Two qubits with XY exchange, and one mode with transverse coupling

With Pauli matrices X, Y, Z and an untruncated oscillator a, in units of a's quantum,
H = 0.5(Z₁ + Z₂) + 0.25(X₁X₂ + Y₁Y₂) + a†a + (X₁ − X₂)(a + a†).
Bound the ground energy E from below, by sums of squares and by constraints on the ground state's moments.

Bounds are rounded outwards (lower ones down, upper ones up). Gaps and percentages come from the printed numbers, unless stated otherwise.

H is real and commutes with Z₁Z₂(−1)^(a†a) and the relabelling (2 → 1, 1 → 2, a → −a). A Ritz state with up to 20 quanta gives E ≤ −4.316258, which is S ≈ 3.32 below the uncoupled level at −1.000. Dropping the square A†A with A = X₁ − X₂ + a leaves −2 + 0.5(Z₁ + Z₂) + 2.25X₁X₂ + 0.25Y₁Y₂, so E ≥ −4.5000, a gap of 0.055 S.

Any other squares A†A may be dropped too, if what remains acts on the qubits alone. Letting A combine a, a† and qubit operators of the same symmetry gives −4.3468, closing 83% of that gap. Further terms in A, the best pair first, with the runners-up in brackets:
Z₁Z₂a and Z₁Z₂a†: −4.3211, 97% closed (in their place, the pair with Y₁Y₂a would reach about −4.3213 and that with X₁X₂a −4.3465).

Allowing every A that is linear in the oscillator is the same as minimizing ⟨H⟩ over moments of degree 2 with all ⟨A†A⟩ ≥ 0, and gives −4.3211. An eigenstate also has ⟨[H, O]⟩ = 0, which that optimum violates. Of the most violated cases, these four gain most, with shares from unrounded bounds:
[H, X₁a] = −1 + X₁X₂ − X₁a + iY₁a − 0.5iZ₁Y₂a has the mean 0.029. Imposed alone, it closes 18% of what is left.
[H, X₁X₂a²] = 2(X₁a − X₂a) − 2X₁X₂a² + i(X₁Y₂a² + Y₁X₂a²) has the mean −0.093. Imposed alone, it closes 7.1% of what is left.
[H, iY₁Z₂a] = −Y₁Y₂ − Z₁Z₂ − 0.5X₂a + X₁Z₂a − iY₁Z₂a − 2(Y₁Y₂a² + Y₁Y₂a†a + Z₁Z₂a² + Z₁Z₂a†a) has the mean 0.029. Imposed alone, it closes under 1% of what is left.
[H, X₁Z₂a] = −Z₂ + iX₁Y₂ − 0.5iY₂a − X₁Z₂a + iY₁Z₂a + 2i(X₁Y₂a² + X₁Y₂a†a) has the mean −0.0033. Imposed alone, it closes under 1% of what is left.
A ground state has ⟨O†[H, O]⟩ ≥ 0 as well, since O cannot lower its energy. One case limits the fourth moment:
O = a²: ⟨2(X₁a†²a − X₂a†²a) + 2a†²a²⟩ ≤ 0.

In the table O runs over the products whose commutator fits the degree, and ⟨Oᵢ†[H, Oⱼ]⟩ is a positive matrix.
constraints | moments | lower bound | gap/S | time
degree 2: squares | 19 | −4.3211 | 0.0015 | 10 ms
and [H, O] | 19 | −4.31662 | 1.1e-4 | 10 ms
and O†[H, O] | 19 | −4.31662 | 1.1e-4 | 30 ms
degree 4: squares alone | 44 | −4.3211 | 0.0015 | 30 ms
and O†[H, O] for O = a² | 44 | −4.31638 | 3.7e-5 | 20 ms
and [H, O] | 44 | −4.316309 | 1.5e-5 | 30 ms
and O†[H, O] | 44 | −4.316302* | 1.3e-5 | 70 ms
*Proved, but the solver was too inaccurate to tell whether these constraints give more.
Squares of degree 4 alone gain nothing, as their quartic terms cannot cancel. The solver's residuals are bounded with the ground state's ‖aᵏψ‖ ≤ 2ᵏ, which follows from taking those powers for O. Maximizing ⟨H⟩ under the last row's constraints gives E ≤ −4.316232 with no trial state.

With ⟨H⟩ held below the Ritz bound, the sixth row encloses these moments of the equal mixture of ground states:
moment | first row's optimum (uncertified) | proved
⟨Z₁⟩ | −0.103 | [−0.126, −0.124]
⟨X₁X₂⟩ | −0.988 | [−0.9832, −0.9826]
⟨Y₁Y₂⟩ | −0.092 | [−0.033, −0.031]
⟨X₁a⟩ | −1.970 | [−1.9673, −1.9667]
⟨a²⟩ | 3.939 | [3.933, 3.935]
⟨a†a⟩ | 3.930 | [3.929, 3.931]